⁴⁷Ca in the f7/2–p3/2–p1/2–f5/2 shell model with pairing and quadrupole forces, spin 5/2

⁴⁷Ca is modelled as seven neutrons outside an inert ⁴⁰Ca core, in the finite basis of the orbits 0f7/2, 1p3/2, 1p1/2 and 0f5/2 at ε = 0, 2.1, 4 and 6.5 MeV. They interact only through pairing of time-reversed states, with G = 0.4 MeV (so that a J = 0 pair in one orbit gains (j + ½)G), and the force −0.12 MeV·(r₁r₂/b²)² P₂(cos θ₁₂) between distinct nucleons, for oscillator orbitals of length b. Bound E, the lowest of the 1,005 levels with spin I = 5/2.

Bounds are rounded outwards (lower ones down, upper ones up). Gaps come from the printed numbers, and each set of other percentages is rounded to sum to 100%, counting any unlisted rest.

Some diagonal elements of the interaction V, in MeV:
f7/2–f7/2, J = 0, 2, 4, 6: −2.18, −0.27, 0.19, 0.19
f7/2–p3/2, J = 2…5: −0.36, 0.18, 0.12, 0.27
f7/2–p1/2, J = 3, 4: 0, 0
p3/2–p3/2, J = 0, 2: −1.29, 0.29
p3/2–p1/2, J = 1, 2: 0.49, 0.10
p1/2–p1/2, J = 0: −0.40
Between J = 0 pairs in f7/2, p3/2, p1/2, f5/2, V ≈ [−2.18, −1.74, −0.80, −1.47; −1.74, −1.29, −1.25, −1.10; −0.80, −1.25, −0.40, −1.27; −1.47, −1.10, −1.27, −1.76].

Average over all determinants of (f7/2)⁷. Pair counts times means of the unrounded V are 21·0.0255 for f7/2–f7/2. With Σε = 0, this centroid, taken without regard to spin, is 0.54.

H is the sum over 21 pairs of V + (ε₁ + ε₂)/6, whose lowest eigenvalues are at least −4.609 (J = 0), −0.709 (J = 2), −0.328 (J = 4) and −0.194 (J = 2). So E ≥ 21·(−4.609) ≥ −96.79. By Sasaki's bound one pair state holds at most (7 − 1)/2 = 3 pairs, so filling the multiplets gives E ≥ 3·(−4.609) + 15·(−0.709) + 3·(−0.328) ≥ −25.45.

Minimizing ⟨H⟩ over two-body density matrices that obey necessary conditions gives a lower bound. Coupled to good angular momentum, the matrix has 94 entries, with ⟨I²⟩ = 35/4 (which fixes the spin only on average). D, Q and G require ⟨O†O⟩ ≥ 0 for O = aa, a†a† and a†a, and T1 and T2 require ⟨O†O + OO†⟩ ≥ 0 for a†a†a† and a†a†a, in blocks labelled by the rank of O. Where a row's optimum clearly violates a block not yet imposed, one is named.
conditions | blocks, largest size | E ≥ | gap | violated eigenvalue | time
D | 7, 8 | −51.26 | 980% | G(1): −2.4 | 20 ms
DQ | 14, 8 | −51.26 | 980% | G(1): −2.4 | 30 ms
DG | 15, 13 | −4.64 | 113% | Q(4): −0.036 | 50 ms
DQG | 22, 13 | −4.60 | 113% | T2(3/2): −0.18 | 60 ms
+T1 | 31, 28 | −4.08 | 103% | T2(3/2): −0.056 | 0.2 s
+T2 | 41, 89 | −3.27 | 88% | – | 2 s
From above, diagonalization (6,352 states, 2 s) gives 1.46. So −3.27 ≤ E ≤ 1.46 MeV, with the lower bound from the +T2 row, whose own certificate isn't printed. Gaps to that upper bound are shares of 5.38 MeV, the depth of V's lowest eigenvalue.

In the trial state, the DQG certificate's squares make up its gap of 6.06 MeV (G 78%, D 20%, Q 2%). Of its 8 G blocks, these matter most. Listed, from unrounded values, are the lowest eigenvalue at the DQ optimum, the MeV lost if the block is dropped, its squares' value in the trial state, and the main transitions in its leading square.
block | eigenvalue | loss | value | transitions
(3) | −2.26 | 2.1 | 1.44 | 25% f7/2→f7/2, 21% p3/2→p3/2, 13% p3/2→f7/2
(1) | −2.36 | 0.95 | 0.53 | 33% f5/2→f7/2, 22% f5/2→f5/2, 15% f5/2→p3/2
(2) | −2.31 | 0.64 | 1.15 | 33% f5/2→f7/2, 24% p3/2→f7/2, 12% p1/2→p3/2
(4) | −1.06 | 0.48 | 0.72 | 38% f5/2→p3/2, 24% p1/2→f7/2, 18% p3/2→f7/2
(5) | −1.04 | 0.19 | 0.83 | 38% f7/2→f7/2, 31% f5/2→f5/2, 21% p3/2→f7/2

The orbits' occupations (uncertified), and the number of pairs in the fullest J = 0 state:
optimum | f7/2 | p3/2 | p1/2 | f5/2 | pairs
DQ | 2.65 | 1.81 | 0.95 | 1.60 | 13.27
DQG | 5.00 | 1.31 | 0.39 | 0.31 | 1.96
+T1 | 5.26 | 1.13 | 0.32 | 0.29 | 1.95
+T2 | 5.63 | 0.93 | 0.24 | 0.20 | 1.70
diagonalization | 5.24 | 1.19 | 0.29 | 0.28 | 0.79

The lowest level of each of these spins, with the same H, has these two lower bounds and upper bound:
I | DQG | +T2 | E ≤
1/2 | −4.89 | −3.82 | −0.25
3/2 | −4.80 | −3.64 | −0.80
5/2 | −4.60 | −3.27 | 1.46
7/2 | −4.30 | −2.71 | −1.37
9/2 | −3.87 | −1.96 | 1.87
11/2 | −3.29 | −1.02 | 2.09
13/2 | −2.57 | 0.14 | 2.51
These figures can't order I = 1/2, 3/2, 5/2 or 9/2 against I = 7/2. Above the I = 7/2 level, I = 11/2 lies at 0.35 to 4.80 and I = 13/2 lies at 1.51 to 5.22 MeV. A mixture of the I = 3/2 and 7/2 trial states has the same ⟨I²⟩ as I = 5/2 and an energy of at most −1.03, so no further positivity condition could lift that spin's bound above that energy.